The transverse-field Ising model on a trivalent cage of 4 triangles and 6 hexagons, at Γ = 2

With Pauli matrices on 16 sites, H = C − Γ Σ Xᵢ and C = Σ J ZᵢZⱼ over 24 bonds:
J = 1 on the path 1–2–…–16, 1–7, 1–16, 2–4, 3–13, 5–11, 6–8, 9–15, 10–12, 14–16
Bound the lowest energy E₀.

Bounds are rounded outwards (lower ones down, upper ones up), and the values g(b) are rounded down before they are summed. Errors come from the printed bounds.

C is least, −16, in 6 configurations, such as {1,3,4,6,9,11,12,14} down, which frustrates 3–4, 7–8, 11–12, 15–16. So −16 − 16×2 = −48 ≤ E₀ ≤ −32, the energy with every X = 1. Give each site half of its bonds' energy, of size at most ½Σ|J|. Xᵢ anticommutes with that, so E₀ ≥ −16×√(2² + 1.5²) ≥ −40.000.

No off-diagonal element is positive, so E₀ ≥ min Hψ/ψ over configurations, for any ψ > 0 (Barta). Take ψ = r^(C/2) with r = 0.806. If flipping site i raises C by 2bᵢ, then Hψ/ψ = Σ g(bᵢ) with g(b) = −b/2 − 2×0.806ᵇ, which is at least −2.548 at b = 3, −2.112 at 1, −1.982 at −1, −2.32 at −3. The worst configuration at 7 of the 19 values of C:
C | configurations | down spins of the worst | Hψ/ψ
−16 | 6 | {1,3,4,6,9,11,12,14} | 8g(3) + 8g(1) ≥ −37.28
−14 | 72 | {1,3,4,6,9,11,14} | 7g(3) + 8g(1) + g(−1) ≥ −36.714
−12 | 368 | {1,4,6,9,11,13} | 7g(3) + 6g(1) + 3g(−1) ≥ −36.454
−4 | 8688 | {2,3,5,7,8,10} | 4g(3) + 7g(1) + 2g(−1) + 3g(−3) ≥ −35.9
2 | 9168 | {1,3,4,6,8} | 3g(3) + 5g(1) + 3g(−1) + 5g(−3) ≥ −35.75
8 | 2628 | {2,4,6,7} | 8g(1) + 8g(−3) ≥ −35.456
24 | 2 | {} | 16g(−3) ≥ −37.12
The other 12 values of C give at least −36.356, so Barta's bound is E₀ ≥ −37.28.

The eigenvector certifies −34.76621 ≤ E₀ ≤ −34.76620. It has mean X ≈ 0.92, and weight ≈ 0.0043 on the 6 minima of C. Optimized Barta and Rayleigh bounds, with sizes counted after symmetry, and errors from that upper end relative to the 2.7662 that it gains below −32:
  log ψ ∝ C (1 parameter, 0.1 s): −37.247 (90%) and −34.690 (2.8%)
  a weight per bond (2 parameters, 0.1 s): −36.835 (75%) and −34.703 (2.3%)
  + ZᵢZⱼ at distance 2 (4 parameters, 0.2 s): −35.334 (21%) and −34.7613 (0.18%)
  + all ZᵢZⱼ (9 parameters, 0.2 s): −35.002 (8.5%) and −34.7653 (0.033%)
  + any function of each bᵢ (11 parameters, 0.3 s): −34.891 (4.5%) and −34.7659 (0.011%)
Minimizing ⟨H⟩ subject only to ⟨O†O⟩ ≥ 0 needs no enumeration. It gives −34.941 (6.3%; 29 moments) with O spanned by 1 and single Paulis, −34.941 (6.3%; 60 moments) with bond ZZ too and −34.7745 (0.30%; 372 moments, 1 s) with all bond strings.

The two simple lower bounds at other fields, each retuned, with wC shared out among the sites and the rest bounded by C's minimum:
Γ | w | anticommutation ≥ | r | Barta ≥ | E₀ ≤
0.25 | 0.15 | −18.99 | 0.46 | −17.12 | −16.33
1 | 0.6 | −27.93 | 0.693 | −24.21 | −21.41
3 | 1 | −53.67 | 0.8587 | −51.81 | −49.87
10 | 1 | −161.79 | 0.9523 | −161.28 | −160.58